Glauber dynamics of the Ising model with mixed couplings on the breathing pyrochlore lattice

Every site of the breathing pyrochlore lattice (each site has 3 up-tetrahedron bonds and 3 down-tetrahedron bonds) has a spin + or −. A configuration's weight has a factor 5/4 per up-tetrahedron bond with equal spins and 3/4 per down-tetrahedron bond with equal spins. At rate 1 each site is redrawn given the rest. Bound the generator's least nonzero decay rate Δ, for all large periodic systems whose sides are multiples of 6 cells.

All bounds and ranges are rounded outwards (lower limits down, upper ones up). The percentage width comes from the printed bounds.

Dobrushin's bound. A one-site difference between two coupled copies heals at rate 1. It spreads to a neighbour no faster than its influence, the total variation by which it changes that neighbour's law. So Δ ≥ 1 − Σ influence. Throughout, outside neighbours are treated as independent, even if shared or adjacent, which only adds cases. A site's law, as one neighbour (the partner) changes, with one row for each value of its odds:
other neighbours | odds +:− without the partner | P(+) if the partner is +, − | influence (decimals rounded up)
up-tetrahedron bond (largest only):
up-tetrahedron ++, down-tetrahedron +++ | 675:1024 | 3375/7471, 135/391 | 0.1065
up-tetrahedron ++, down-tetrahedron ++− | 75:64 | 375/631, 15/31 | 0.1105
up-tetrahedron ++, down-tetrahedron +−− | 25:12 | 125/173, 5/8 | 135/1384
up-tetrahedron +−, down-tetrahedron ++− | 3:4 | 15/31, 3/8 | 27/248
up-tetrahedron +−, down-tetrahedron +−− | 4:3 | 5/8, 16/31 | 27/248
up-tetrahedron −−, down-tetrahedron ++− | 12:25 | 3/8, 48/173 | 135/1384
up-tetrahedron −−, down-tetrahedron +−− | 64:75 | 16/31, 256/631 | 0.1105
up-tetrahedron −−, down-tetrahedron −−− | 1024:675 | 256/391, 4096/7471 | 0.1065
down-tetrahedron bond (largest only):
up-tetrahedron +++, down-tetrahedron ++ | 1125:1024 | 3375/7471, 375/631 | 0.1426
up-tetrahedron +++, down-tetrahedron +− | 125:64 | 375/631, 125/173 | 0.1283
up-tetrahedron ++−, down-tetrahedron ++ | 45:64 | 135/391, 15/31 | 0.1387
up-tetrahedron ++−, down-tetrahedron +− | 5:4 | 15/31, 5/8 | 35/248
up-tetrahedron +−−, down-tetrahedron +− | 4:5 | 3/8, 16/31 | 35/248
up-tetrahedron +−−, down-tetrahedron −− | 64:45 | 16/31, 256/391 | 0.1387
up-tetrahedron −−−, down-tetrahedron +− | 64:125 | 48/173, 256/631 | 0.1283
up-tetrahedron −−−, down-tetrahedron −− | 1024:1125 | 256/631, 4096/7471 | 0.1426
With the largest influences rounded up, 1 − (3·0.1105 + 3·0.1426) gives Δ ≥ 0.2407.

Pairs. Minus the generator is a sum H of projectors hₓ = 1 − (conditional average over site x), which commute unless adjacent, so H² ≥ H + Σ{h,h′} over bonds. Also {h,h′} ≥ −c(h + h′), with c the two sites' maximal correlation given the rest. The largest distinct values:
bond | their odds without each other | joint weights | c²
up-tetrahedron | 75:64, 75:64 | [[5625,3840], [3840,4096]] | 0.0122
down-tetrahedron | 1125:1024, 1125:1024 | [[1265625,1536000], [1536000,1048576]] | 0.02032
So the largest c on each bond equals the largest influence, and this gains nothing on Dobrushin.

The coefficient of h may depend on the other sites, which h leaves alone. An exact check shows {h,h′} + ah + a′h′ ≥ 0 with these a, listed by the site's odds without its partner, for partner +, −:
up-tetrahedron bond: 675:1024 → 0.104, 0.112; 1024:675 → 0.112, 0.104; 75:64 → 0.116, 0.106; 100:27 → 0.086, 0.073; 25:12 → 0.109, 0.093; 27:64 → 0.091, 0.1; 64:27 → 0.1, 0.091; 27:100 → 0.073, 0.086; 64:75 → 0.106, 0.116; 3:4 → 0.105, 0.115; 4:3 → 0.115, 0.105; 12:25 → 0.093, 0.109
down-tetrahedron bond: 1125:1024 → 0.139, 0.148; 125:64 → 0.116, 0.157; 1024:1125 → 0.148, 0.139; 125:36 → 0.086, 0.157; 45:64 → 0.145, 0.135; 64:45 → 0.135, 0.145; 64:125 → 0.157, 0.116; 5:4 → 0.138, 0.147; 20:9 → 0.112, 0.152; 9:20 → 0.152, 0.112; 36:125 → 0.157, 0.086; 4:5 → 0.147, 0.138
Over its bonds, a site's a add up, for example, to 3·0.116 + 0.148 + 2·0.116 = 0.728 amid up-tetrahedron +++, down-tetrahedron ++−; 0.112 + 2·0.091 + 3·0.145 = 0.729 amid up-tetrahedron ++−, down-tetrahedron +++; 0.106 + 2·0.105 + 0.135 + 2·0.138 = 0.727 amid up-tetrahedron ++−, down-tetrahedron ++−; 0.093 + 2·0.115 + 2·0.147 + 0.112 = 0.729 amid up-tetrahedron ++−, down-tetrahedron +−−; 2·0.115 + 0.093 + 0.112 + 2·0.147 = 0.729 amid up-tetrahedron +−−, down-tetrahedron ++−; 0.106 + 2·0.105 + 0.135 + 2·0.138 = 0.727 amid up-tetrahedron +−−, down-tetrahedron +−−; 0.112 + 2·0.091 + 3·0.145 = 0.729 amid up-tetrahedron +−−, down-tetrahedron −−−. The largest possible sum is 0.729, so Δ ≥ 0.271.

Clusters. A semidefinite program shares the products in H² among the bonds and the connected sets of k sites, so that each set's Σb{h,h′} + Σah is ≥ 0 for every boundary. Then Δ ≥ 1 − Σa, summed over the sets that contain a site.
k | shapes | boundary cases | Δ ≥ (each a constant) | Δ ≥ (each a depends on the neighbours) | unknowns in the latter | seconds
2 | 2 | 156 | 0.241 | 0.275 | 48 | 0.06
3 | 3 | 1692 | 0.460 | 0.483 | 185 | 2
Without the positive products of non-neighbours, k = 3 gives 0.483.

Upper bound. Δ ≤ ⟨H²⟩/⟨H⟩ for any test function. Take Σεₓuₓ, with u = 1, −1 on +, − and ε having phases in multiples of π/3 whose differences have mean cosine 1 on up-tetrahedron bonds and −1/3 on down-tetrahedron bonds (averaging over the pattern's symmetric images gives every such bond that mean). With dₓ = hₓuₓ, the ratio is 1 + 2Σ_bonds Re(ε*ε′)⟨dd′⟩/Σ_sites |ε|²⟨d²⟩. Each average lies between its extremes over all boundary conditions of a surrounding patch:
patch | ⟨d²⟩ | ⟨dd′⟩ up-tetrahedron | ⟨dd′⟩ down-tetrahedron | Δ ≤
10 sites (0.03 s) | 0.877 to 0.923 | −0.0961 to −0.088 | 0.112 to 0.123 | 0.593
14 sites (0.04 s) | 0.889 to 0.92 | −0.0958 to −0.0902 | 0.113 to 0.123 | 0.584
20 sites (0.7 s) | 0.902 to 0.918 | −0.0954 to −0.092 | 0.116 to 0.123 | 0.573
Per cell, the last is 1 + (−12·0.092 − 4·0.116)/(4·0.918). So 0.483 ≤ Δ ≤ 0.573, a width of 16% of the upper bound.